Quantum bond vibrations in a C₁₆H₁₂ skeleton with one five-membered ring and two six-membered rings

In a Su–Schrieffer–Heeger model without Coulomb terms, 16 π electrons in all, each of spin ½, move on 16 carbon atoms, bonded along 1–2–3–4–5–6–7–8–9–10–11–2, 4–9, 10–12–13–14–15–16–12. The one-electron matrix h has −t on each of the 18 bonds, and each t is the coordinate of its own untruncated oscillator, with the potential (t − 1)²/κ and the quantum ω. In units of an unstrained bond's hopping, κ = 0.4 and ω = 0.2. Enclose the ground energy E, counted from the free oscillators' zero-point energy.

Bounds are rounded outwards (lower ones down, upper ones up), and both terms of a bond's energy are rounded so as to lower it. The tables' gaps come from the printed numbers.

At t = 1, det(x + h) = x(x² + x − 1)(x¹³ − x¹² − 16x¹¹ + 15x¹⁰ + 97x⁹ − 84x⁸ − 283x⁷ + 223x⁶ + 414x⁵ − 291x⁴ − 284x³ + 173x² + 69x − 34). The occupied Hückel levels are −2.439, −2.066, −1.749, −1.402, −1.124, −0.864, −0.618, −0.394, which before rounding give −21.315. A Lewis structure that doubles 2–11, 4–9, 5–6, 7–8, 10–12, 13–14, 15–16, at t = 1.4, gives E ≤ −7·2.4 = −16.8.

At any geometry the electrons' energy is at least −tr|X|, with X = h − μ, and tr|X| ≤ tr(A + XA⁻¹X)/2 for every matrix A > 0. That is quadratic in the t's, so H lies above a set of softened harmonic oscillators. For μ = 0 and a diagonal A, each atom adds −A/2. A bond gains −ct², with c the mean of 1/A on its two atoms, and its ground energy is −c/(1 − κc) + (ω/2)(√(1 − κc) − 1).
A = 1.9, as in McClelland's bound, gives E ≥ −16·0.95 − 18(0.6667 + 0.0112) = −27.4022. Better, take A = 1.3 on the one atom with one bond, 1.8 on the ten atoms with two bonds and 2.2 on the five atoms with three bonds:
one bond of type 1–3: c = 175/286, 1 − κc = 108/143, energy −0.8102 − 0.0131
six bonds of type 2–2: c = 5/9, 1 − κc = 7/9, energy −0.7143 − 0.0119
eight bonds of type 2–3: c = 50/99, 1 − κc = 79/99, energy −0.633 − 0.0107
three bonds of type 3–3: c = 5/11, 1 − κc = 9/11, energy −0.5556 − 0.0096
So E ≥ −(1·1.3 + 10·1.8 + 5·2.2)/2 − 1·0.8233 − 6·0.7262 − 8·0.6437 − 3·0.5652 = −27.1757.

From above, relaxing the bonds to t = 1 + κp, with p the bond order, moves the levels to −2.98, −2.57, −2.17, −1.74, −1.38, −1.09, −0.79, −0.52, at an elastic cost of 2.589. From the unrounded levels, that determinant gives E ≤ −23.897, and mixing in states with one phonon and one electron–hole pair gives E ≤ −23.971 (30 ms). The unrounded levels' HOMO–LUMO gap goes from 0.394 to 0.519. The tables give upper minus lower bound relative to the upper bound's gain over Hückel, here 2.656. The choice A = |X|, with μ at the Fermi level, makes the inequality exact at one geometry. At the relaxed one its diagonal is 0.98, 2.05, 1.45, 1.99, 1.60, 1.69, 1.66, 1.64, 1.91, 1.92, 1.50, 1.85, 1.54, 1.58, 1.58, 1.54. The first two rows are worked above, and each later bound is a separate certificate with a full matrix A.
A | E ≥ | gap
a number | −27.4022 | 129%
by number of bonds | −27.1757 | 121%
|X| with every t ≈ 1.24 | −24.390 | 16%
|X| at the relaxed geometry | −24.323 | 13%
optimized (20 ms) | −24.282 | 12%

At the relaxed geometry the comparison potential touches the true one and is convex, so for classical nuclei that geometry is the global minimum (to 10⁻⁶ in energy). The optimized A leaves frequencies of 0.57 to 0.90 times ω. Against the determinant it loses 0.385, 6.9% of that in the potential's minimum and 93.1% in zero-point energy, while the phonon admixture gains 0.074. Uncertified:
bonds | Hückel p | relaxed t | mean t in the lower bound
1–2 | 0.64 | 1.27 | 1.27
2–3, 4–5 | 0.54 | 1.21 | 1.21
2–11 | 0.49 | 1.19 | 1.19
3–4, 8–9 | 0.59 | 1.24 | 1.24
4–9 | 0.51 | 1.20 | 1.20
5–6 | 0.72 | 1.29 | 1.29
6–7 | 0.61 | 1.24 | 1.24
7–8 | 0.70 | 1.28 | 1.28
9–10 | 0.47 | 1.18 | 1.18
10–11 | 0.71 | 1.29 | 1.28
10–12 | 0.40 | 1.15 | 1.16
12–13, 12–16 | 0.59 | 1.24 | 1.23
13–14, 15–16 | 0.67 | 1.27 | 1.27
14–15 | 0.63 | 1.25 | 1.24

one change | range of relaxed t | E ≥, relaxed A | E ≥, optimized A | E ≤ | gap
ω = 0.03 | as above | −23.962 | −23.960 | −23.909 | 2.0%
ω = 0.3 | as above | −24.535 | −24.456 | −24.003 | 17%
ω = 0.5 | as above | −24.960 | −24.784 | −24.059 | 26%
ω = 1 | as above | −26.021 | −25.529 | −24.170 | 48%
κ = 0.1 | 1.04 to 1.07 | −22.072 | −22.068 | −21.981 | 13%
κ = 0.2 | 1.08 to 1.15 | −22.824 | −22.811 | −22.645 | 12%
κ = 0.3 | 1.11 to 1.22 | −23.573 | −23.549 | −23.309 | 12%
κ = 1.2 | 1.39 to 1.94 | unstable | −30.087 | −29.262 | 10%
κ = 1.5 | 1.46 to 2.20 | unstable | −32.269 | −31.249 | 10%